Barta and Temple with polynomials for a Coulomb-plus-linear potential in a box

(a) A particle in the interval 0 < x < 1, with ψ = 0 on the boundary, has H = −d²/dx² + V with V = 4/x + 8x (ħ²/2m = 1). E₀ is its lowest energy. Enclose E₀.
(b) As in (a), with V = 6/x + 8x.

Bounds are rounded outwards (lower ones down, upper ones up), the second level without V is rounded down, and energy variances are rounded up. Gaps and percentages come from the rounded numbers as printed.

(a) Writing ψ = xf(x) makes f a radial function in 3 dimensions, with ∇²f = f″ + 2f′/x and weight x².

If f > 0 inside, Barta's inequality gives E₀ ≥ inf U, where U = Hf/f.

For f = (1 − x)(1 + x) = 1 − x², Hf = 4/x + 6 + 4x − 8x³, and
  x(1 − x)(1 + x)(U − 99/5) = 4 − 69x/5 + 4x² + 99x³/5 − 8x⁴ = x(x − 2/5)²(67/5 − 8x) + 16(x − 1/2)² + 7x/125 ≥ 0
so E₀ ≥ 99/5 = 19.8.

For f = (1 − x)(1 + 5x/2 − 2x²) = 1 + 3x/2 − 9x²/2 + 2x³, Hf = 1/x + 33 − 34x + 20x² − 36x³ + 16x⁴, and
  x(2 + 5x − 4x²)(U − 22) = 2 + 24x − 110x² + 128x³ − 32x⁴ = x(x − 7/12)²(272/3 − 32x) + (20/3)(x − 37/72)² + 931/3888 ≥ 0
so E₀ ≥ 22.

Without V the second level of this sector is 4π² > 39. As
  x(V − 56/5) = 4 − 56x/5 + 8x² = 8(x − 7/10)² + 2/25 ≥ 0
H's second level is E₁ ≥ 39 + 56/5 > 50 = ρ. If E₁ ≥ ρ, then (H − E₀)(H − ρ) ≥ 0, so a state of mean energy η < ρ and variance σ² gives Temple's bounds η − σ²/(ρ − η) ≤ E₀ ≤ η.

For f = 1 + 3x − 7x² + 3x³, (H − 23)f = −2/x + 31 − 125x + 197x² − 125x³ + 24x⁴. Averaging over the normalized measure, ⟨xⁿ⟩ = 3/(n + 3). Then
  ‖f‖² = ⟨1 + 6x − 5x² − 36x³ + 67x⁴ − 42x⁵ + 9x⁶⟩ = 1 + 9/2 − 3 − 18 + 201/7 − 63/4 + 3 = 13/28
  (f, (H − 23)f) = ⟨−2/x + 25 − 18x − 401x² + 1434x³ − 2105x⁴ + 1538x⁵ − 543x⁶ + 72x⁷⟩ = −3 + 25 − 27/2 − 1203/5 + 717 − 6315/7 + 2307/4 − 181 + 108/5 = 3/28
  ‖(H − 23)f‖² = ⟨4/x² − 124/x + 1461 − 8538x + 28339x² − 57096x³ + 71547x⁴ − 55250x⁵ + 25081x⁶ − 6000x⁷ + 576x⁸⟩ = 12 − 186 + 1461 − 12807/2 + 85017/5 − 28548 + 30663 − 82875/4 + 25081/3 − 1800 + 1728/11 = 379/660
so η = 23 + (3/28)/(13/28) = 302/13 and σ² = (379/660)/(13/28) − (3/13)² < 1.19. Thus E₀ ≥ 302/13 − 1.19/(50 − 302/13) > 23.186.

So 23.186 ≤ E₀ ≤ 23.231, a gap of 0.44% of the kinetic energy (10.2). Numerically (uncertified) E₀ ≈ 23.2250. On the same scale the lower bounds 19.800, 22.000 and 23.186 miss it by 34%, 12% and 0.38%, and the upper by 0.059%.

(b) For f = (1 − x)(1 + 2x) = 1 + x − 2x², Hf = 4/x + 18 − 4x + 8x² − 16x³, and
  x(1 − x)(1 + 2x)(U − 24) = 4 − 6x − 28x² + 56x³ − 16x⁴ = (x − 1/2)²[x(40 − 16x) + 16] ≥ 0
so E₀ ≥ 24.

For f = (1 − x)(1 + 4x − 3x²) = 1 + 3x − 7x² + 3x³, Hf = 60 − 70x + 42x² − 56x³ + 24x⁴, and
  (1 + 4x − 3x²)(U − 180/7) = 240/7 − 790x/7 + 764x²/7 − 24x³ = (x − 2/3)²(540/7 − 24x) + 2x/3 ≥ 0
so E₀ ≥ 180/7 > 25.71.

As
  x(V − 69/5) = 6 − 69x/5 + 8x² = 8(x − 69/80)² + 39/800 ≥ 0
H's second level is E₁ ≥ 39 + 69/5 > 52 = ρ.

For f = 1 − x², (H − 28)f = 6/x − 22 + 2x + 28x² − 8x³. Averaging over the normalized measure, ⟨xⁿ⟩ = 3/(n + 3). Then
  ‖f‖² = ⟨1 − 2x² + x⁴⟩ = 1 − 6/5 + 3/7 = 8/35
  (f, (H − 28)f) = ⟨6/x − 22 − 4x + 50x² − 10x³ − 28x⁴ + 8x⁵⟩ = 9 − 22 − 3 + 30 − 5 − 12 + 3 = 0
  ‖(H − 28)f‖² = ⟨36/x² − 264/x + 508 + 248x − 1324x² + 464x³ + 752x⁴ − 448x⁵ + 64x⁶⟩ = 108 − 396 + 508 + 186 − 3972/5 + 232 + 2256/7 − 168 + 64/3 = 2018/105
so η = 28 and σ² = (2018/105)/(8/35) = 1009/12. Thus E₀ ≥ 28 − (1009/12)/(52 − 28) = 7055/288 > 24.49.

So 25.71 ≤ E₀ ≤ 28.00, a gap of 22% of the kinetic energy (10.6). Numerically (uncertified) E₀ ≈ 27.495. On the same scale the lower bounds 24.00, 25.71 and 24.49 miss it by 33%, 17% and 28%, and the upper by 4.8%.